Density-matrix bounds for nitrosophosphaethyne (PCNO) as P–C–N bends, (6e, 5o)

The model geometry is linear, with these bond lengths in Å: C–P 1.65; C–N 1.20; N–O 1.19. From there the angle P–C–N is set to θ = 90°, 105°, 120°, 135°, 150°, 165° and 180°, the two arms turning rigidly. At each point H is the Coulomb Hamiltonian of 6 electrons in the 5 natural orbitals of a ¹A′ CASSCF/cc-pVDZ solution, with 15 inner orbitals (14 a′, 1 a″) kept full. This finite model is defined by its integrals in double precision, and its lower bounds say nothing about the continuum.

Orbitals at 165° (Cs labels; main atomic weights):
1 (a′): on P; P 3s 75%, P 3p 20%
2 (a″): π(C–N, N–O); N 2p 46%, C 2p 39%
3 (a″): π(C–P, N–O); O 2p 57%, C 2p 20%
4 (a″): π*(N–O); P 3p 38%, O 2p 30%, N 2p 29%
5 (a″): π*(C–P, C–N); C 2p 39%, P 3p 37%

E(θ) is H's lowest singlet eigenvalue, in millihartree (mEh) from −507.725 hartree. The correlation energy will mean its depth below the restricted Hartree–Fock solution of H that is reached from Φ, the closed-shell determinant of these orbitals with most weight in that state. How do the lower bounds hold up along this path, and do MP2 or coupled cluster fall below them?

Energy bounds are rounded outwards (lower ones down, upper ones up), and MP2, CCSD and CCSD(T) energies towards E. The bounds' gaps, and the percentages that follow, come from the printed numbers, and are rounded up where marked ≤.

⟨H⟩ is linear in the one- and two-electron density matrices (the moments), so its minimum under conditions that every state obeys is a lower bound, here certified in interval arithmetic. The minimizing moments are called the optimum. With annihilators a, occupations n = a†a and their total N, ⟨B†B⟩ ≥ 0 for any linear combination B of monomials aa (D), a†a† (Q) or a†a (G). For aaa (T1) or a†aa (T2), the three-electron terms cancel in ⟨B†B + BB†⟩ ≥ 0. The moments are spin-invariant, and obey the sum rules ⟨X(N − 6)⟩ = ⟨XS_z⟩ = 0 for X = 1 or a†a.

Full CI gives the trial state Ψ (¹A′), which is numerically exact, so the gaps below are the lower bounds' own slack.
θ | natural occupations | weight of Φ | correlation energy | E ≤
90° | 1.99 1.95 1.94 0.08 0.04 | 0.94 | 46.7 | 42.816
105° | 1.99 1.94 1.94 0.09 0.05 | 0.93 | 49.3 | 24.807
120° | 1.99 1.95 1.93 0.09 0.04 | 0.93 | 52.1 | −2.707
135° | 1.99 1.95 1.92 0.10 0.04 | 0.93 | 54.6 | −30.515
150° | 1.99 1.96 1.91 0.11 0.04 | 0.93 | 56.4 | −51.141
165° | 1.99 1.97 1.87 0.13 0.03 | 0.92 | 60.3 | −63.447
180° | 1.99 1.97 1.87 0.14 0.04 | 0.91 | 61.0 | −67.692

Lower bounds, with each gap as a share of the correlation energy:
θ | DQ | DQG | DQG+T1 | DQG+T1+T2
90° | 27.95 (32%) | 41.256 (3.3%) | 42.626 (0.41%) | 42.814 (≤ 0.0043%)
105° | 13.41 (23%) | 23.561 (2.5%) | 24.672 (0.27%) | 24.806 (≤ 0.0021%)
120° | −17.54 (28%) | −4.463 (3.4%) | −2.921 (0.41%) | −2.708 (≤ 0.0020%)
135° | −49.32 (34%) | −32.85 (4.3%) | −30.827 (0.57%) | −30.516 (≤ 0.0019%)
150° | −74.0 (41%) | −53.98 (5.0%) | −51.565 (0.75%) | −51.143 (≤ 0.0036%)
165° | −105.2 (69%) | −67.90 (7.4%) | −63.949 (0.83%) | −63.451 (0.0066%)
180° | −110.0 (69%) | −72.14 (7.3%) | −68.183 (0.80%) | −67.696 (0.0066%)
mean seconds | 0.01 | 0.02 | 0.04 | 0.2

Next is the DQG optimum, uncertified. An eigenvalue is the least value of a condition's mean square over B with coefficients of norm 1 (– if above −10⁻⁵).
θ | DQG gap | largest difference from Ψ's occupations | T1 eigenvalue | T2 eigenvalue | gap closed by T1
90° | 1.560 | 0.0048 | −0.0042 | −0.0068 | 88%
105° | 1.246 | 0.0034 | −0.0038 | −0.0068 | 89%
120° | 1.756 | 0.0071 | −0.0051 | −0.0066 | 88%
135° | 2.335 | 0.010 | −0.0059 | −0.0068 | 87%
150° | 2.839 | 0.013 | −0.0065 | −0.0078 | 85%
165° | 4.453 | 0.011 | −0.0082 | −0.011 | 89%
180° | 4.448 | 0.011 | −0.0080 | −0.011 | 89%

At 90°, Ψ has the leading weights |22200⟩ 0.942, |22020⟩ 0.020, |20211⟩ 0.012 (digits are occupations of that point's natural orbitals, in order). The DQG optimum violates T2, for example on orbitals 2 [on P], 4 [mixed π] and 5 [π*(C–P, C–N)]. Take B₁ = a†₂↑a₅↑a₄↑ and B₂ = a†₅↓a₅↑a₂↓ (braces are anticommutators).
rounded mean of | Ψ | DQG
{B₁†, B₁} = (1−n₂↑)n₄↑n₅↑ + n₂↑(1−n₄↑)(1−n₅↑) = n₂↑ − n₂↑n₄↑ − n₂↑n₅↑ + n₄↑n₅↑ | 0.9432 | 0.9514
{B₂†, B₂} = n₂↓n₅↑(1−n₅↓) + (1−n₂↓)(1−n₅↑)n₅↓ | 0.0097 | 0.0040
{B₁†, B₂} = [n₅↑ + (1−n₅↑)]a†₄↑a†₅↓a₂↓a₂↑ = a†₄↑a†₅↓a₂↓a₂↑ | −0.0761 | −0.0765
In the last column the cross term's size exceeds the Cauchy–Schwarz limit √(0.9514×0.0040) = 0.0617. For B = B₁ + 10B₂, ⟨B†B + BB†⟩ = 0.9514 + 100×0.0040 − 20×0.0765 = −0.1786, against 0.3912 in Ψ. Alone, this 2×2 block, the better of two tried, gives E ≥ 41.333, closing 4.9% of the gap.

At 165°, where the DQG gap is largest in mEh, Ψ has the leading weights |22200⟩ 0.917, |22020⟩ 0.054, |21111⟩ 0.012. The DQG optimum violates T2, for example on orbitals 2 [π(C–N, N–O)], 4 [π*(N–O)] and 5 [π*(C–P, C–N)]. Take B₁ = a†₅↓a₅↑a₄↑ and B₂ = a†₂↓a₄↑a₂↑.
rounded mean of | Ψ | DQG
{B₁†, B₁} = n₄↑n₅↑(1−n₅↓) + (1−n₄↑)(1−n₅↑)n₅↓ = n₅↓ + n₄↑n₅↑ − n₄↑n₅↓ − n₅↑n₅↓ | 0.0025 | 0.0004
{B₂†, B₂} = n₂↑(1−n₂↓)n₄↑ + (1−n₂↑)n₂↓(1−n₄↑) | 0.0024 | −0.0004
{B₁†, B₂} = −[n₄↑ + (1−n₄↑)]a†₂↓a†₅↑a₅↓a₂↑ = −a†₂↓a†₅↑a₅↓a₂↑ | −0.0020 | −0.0032
The last column's −0.0004 for B₂ is already impossible, and the cross term makes it worse. For B = B₁ + B₂, ⟨B†B + BB†⟩ = 0.0004 − 0.0004 − 2×0.0032 = −0.0064, against 0.0009 in Ψ. Alone, this 2×2 block gives E ≥ −67.44, closing 10% of the gap.

That optimum also violates T1, for example on orbitals 1 [on P], 2 [π(C–N, N–O)] and 5 [π*(C–P, C–N)]. Take B₁ = a₅↓a₂↑a₁↑ and B₂ = a₅↑a₂↓a₁↑.
rounded mean of | Ψ | DQG
{B₁†, B₁} = n₁↑n₂↑n₅↓ + (1−n₁↑)(1−n₂↑)(1−n₅↓) = 1 − n₁↑ − n₂↑ − n₅↓ + n₁↑n₂↑ + n₁↑n₅↓ + n₂↑n₅↓ | 0.0045 | 0.0013
{B₂†, B₂} = n₁↑n₂↓n₅↑ + (1−n₁↑)(1−n₂↓)(1−n₅↑) | 0.0045 | 0.0013
{B₁†, B₂} = [n₁↑ + (1−n₁↑)]a†₂↑a†₅↓a₅↑a₂↓ = a†₂↑a†₅↓a₅↑a₂↓ | 0.0020 | 0.0032
In the last column the cross term's size exceeds the Cauchy–Schwarz limit √(0.0013×0.0013) = 0.0013. For B = B₁ − B₂, ⟨B†B + BB†⟩ = 0.0013 + 0.0013 − 2×0.0032 = −0.0038, against 0.0050 in Ψ. Alone, this 2×2 block gives E ≥ −67.76, closing 3.1% of the gap.

At 180°, Ψ has the leading weights |22200⟩ 0.915, |22020⟩ 0.055, |21111⟩ 0.013. The DQG optimum violates T2, for example on orbitals 2 [π(C–N, N–O)], 4 [π*(N–O)] and 5 [π*(C–P, C–N)]. Take B₁ = a†₅↓a₅↑a₄↑ and B₂ = a†₂↓a₄↑a₂↑.
rounded mean of | Ψ | DQG
{B₁†, B₁} = n₄↑n₅↑(1−n₅↓) + (1−n₄↑)(1−n₅↑)n₅↓ = n₅↓ + n₄↑n₅↑ − n₄↑n₅↓ − n₅↑n₅↓ | 0.0026 | 0.0005
{B₂†, B₂} = n₂↑(1−n₂↓)n₄↑ + (1−n₂↑)n₂↓(1−n₄↑) | 0.0026 | −0.0003
{B₁†, B₂} = −[n₄↑ + (1−n₄↑)]a†₂↓a†₅↑a₅↓a₂↑ = −a†₂↓a†₅↑a₅↓a₂↑ | −0.0022 | −0.0034
The last column's −0.0003 for B₂ is already impossible, and the cross term makes it worse. For B = B₁ + B₂, ⟨B†B + BB†⟩ = 0.0005 − 0.0003 − 2×0.0034 = −0.0066, against 0.0008 in Ψ. Alone, this 2×2 block, the better of two tried, gives E ≥ −71.66, closing 11% of the gap.

MP2, CCSD (iterated from the CISD amplitudes) and CCSD(T) are floating-point values for the same H, on the restricted Hartree–Fock solution that Φ relaxes to.
θ | HOMO–LUMO gap (hartree) | MP2 | CCSD | CCSD(T)
90° | 0.51 | 60.4 | 43.009 | 42.891
105° | 0.51 | 44.6 | 24.968 | 24.873
120° | 0.50 | 17.1 | −2.542 | −2.647
135° | 0.47 | −9.9 | −30.343 | −30.456
150° | 0.45 | −29.8 | −50.954 | −51.079
165° | 0.41 | −40.3 | −63.13 | −63.390
180° | 0.41 | −44.2 | −67.39 | −67.644
All the values shown lie above the upper bounds, and so above E.

One point's lower bound and another's upper bound enclose E(90°) − E(180°), which the trial energies put at 110.508.
conditions | at least | at most | width over that
DQG | 41.256 − (−67.692) = 108.948 | 42.816 − (−72.14) = 114.956 | 5.4%
DQG+T1 | 42.626 − (−67.692) = 110.318 | 42.816 − (−68.183) = 110.999 | 0.62%
DQG+T1+T2 | 42.814 − (−67.692) = 110.506 | 42.816 − (−67.696) = 110.512 | 0.0054%
DQG+T1 proves that 180° is the lowest of these points in this orbital space, whereas DQG cannot rule out 165°.